Lower bounds from spin-reflection positivity for a nine-site piece of the square lattice in the extended Hubbard model

The sites, with one orbital each, lie on a square grid:

     1   2
 3   4   5   6   7
         8   9

The 10 nearest-neighbour bonds are 1–2, 3–4–5–6–7, 8–9, 1–4, 2–5, 5–8 and 6–9. The Hamiltonian is H = −t Σ hᵢⱼ + U Σ nᵢ↑nᵢ↓ + V Σ (nᵢ − 1)(nⱼ − 1), where hᵢⱼ = Σσ (c†ᵢσ cⱼσ + h.c.) hops along a bond. Here t = 1, U = 6 and V = 1.5 on the bonds, so energies are in units of t.

E(M) is the lowest energy of this finite lattice model with nine electrons and Sᶻ = M, that is, with total spin at least M. We certify these energies and the spin gap.

Bounds are rounded outwards (lower ones down, upper ones up), unless marked ≈. Differences and percentages come from the printed numbers, and errors marked < are rounded up.

Sites 1, 3, 5, 7 and 9 form one sublattice, against four in the other, and we start from half the difference, M = 1/2. Exchange particles and holes for the down spins, with a sign on one sublattice. A state becomes a 126×126 matrix W, indexed by the occupations a of five up electrons and b of five down holes. H acts as L(W) = TW + WT + D∘W, where T is the spinless hopping, ∘ multiplies entries, and D(a, b) = ½Σᵢⱼ Vᵢⱼ(aᵢ − bᵢ)(aⱼ − bⱼ) with Vᵢᵢ = 6. Moving one electron from site 1 to 2 costs D = 6 − 1.5 = 4.5. The matrix V has no eigenvalue below 2.16, so the cross term −a·Vb is minus a Gram matrix.

Replacing a Hermitian W by |W| can't raise that term and changes no other, so some lowest state has W₀ ⪰ 0 (Lieb). If W ≻ 0 and L(W) ⪰ eW, then E(1/2) tr(W₀W) = tr(W₀L(W)) ≥ e tr(W₀W). This matrix form of Barta's bound needs only 126×126 factorizations for 15,876 amplitudes. The one-electron levels are ±2.558, ±1.618, ±0.677, ±0.618 and 0. W = 1 has L(W) = 2T, so the lowest five give e ≈ 2×(−5.471) = −10.942. The best determinant found gives −3.89770 and a converged Lanczos vector −4.67824. Errors below are measured from the latter, as shares of the correlation energy between the two, 0.78054.

The matrix exp(−βT) is a projected spin-density-wave state, and multiplying its entries by exp(−gD), a Jastrow factor, keeps it positive. With tr W² = 1 and δ = 10⁻⁷ added to the diagonal, the largest e and the Rayleigh quotient bracket E(1/2) (a dash is below −100):

β | g = 0 | g = 0.05 | g = 0.1 | g = 0.2 | g = 0.3
0.2 | [−7.2, −3.2] | [−7.8, −2.7] | [−8.4, −2.3] | [−9.2, −1.6] | [−9.8, −1.0]
0.4 | [−9.4, −4.13] | [−6.0, −4.01] | [−6.6, −3.6] | [−7.9, −2.7] | [−8.8, −1.9]
0.5 | [−20, −4.08] | [−6.6, −4.22] | [−6.0, −4.02] | [−7.4, −3.1] | [−8.4, −2.2]
1 | [–, −2.7] | [−28, −3.87] | [−9.7, −4.37] | [−6.1, −4.20] | [−7.3, −3.3]
2 | [–, −1.2] | [−50, −2.8] | [−19, −3.85] | [−7.7, −4.45] | [−7.0, −3.82]
5 | [–, −0.5] | [−63, −2.2] | [−28, −3.3] | [−17, −4.30] | [−13.9, −3.91]

The best lower bound here, at β = 0.5 and g = 0.1, errs by 169%, and the best upper bound, at β = 2 and g = 0.2, by 29%. Lanczos vectors grown from W = 1 needn't be positive, so δ is tuned for their lower bounds.

steps | least eigenvalue of W | δ | E(1/2) ≥ | error | E(1/2) ≤ | error
4 | −0.009 | 0.03 | −6.37 | 217% | −4.178 | 64%
8 | −0.009 | 0.03 | −5.94 | 162% | −4.575 | 13%
12 | −0.002 | 0.01 | −6.45 | 227% | −4.655 | 3.0%
16 | −6×10⁻⁴ | 0.01 | −6.59 | 245% | −4.6737 | 0.58%
24 | 2×10⁻⁴ | 0.001 | −4.91 | 30% | −4.67818 | 0.0077%
32 | 3×10⁻⁴ | 3×10⁻⁴ | −4.726 | 6.1% | −4.67824 | <0.002%

After 96 Lanczos steps, W's eigenvalues begin 0.692, 0.296, 0.294, 0.244 and 0.227. With δ = 10⁻⁷ it proves −4.67826 ≤ E(1/2) ≤ −4.67824, in 0.1 s. Other sectors go the same way.

M | size of W | free electrons | E(M) ≥ | E(M) ≤ | E(M) − E(M − 1)
1/2 | 126 | −10.942 | −4.6783 | −4.6782 | –
3/2 | 84 | −9.706 | −4.1597 | −4.1596 | [0.5185, 0.5187]
5/2 | 36 | −8.352 | −3.4861 | −3.4860 | [0.6735, 0.6737]
7/2 | 9 | −5.116 | −2.1717 | −2.1716 | [1.3143, 1.3145]
9/2 | 1 | 0.000 | 0.0000 | 0.0000 | [2.1716, 2.1717]

So the ground state is a doublet, and the lowest state of higher spin is 0.5185 to 0.5187 above it, against 1.236 for free electrons.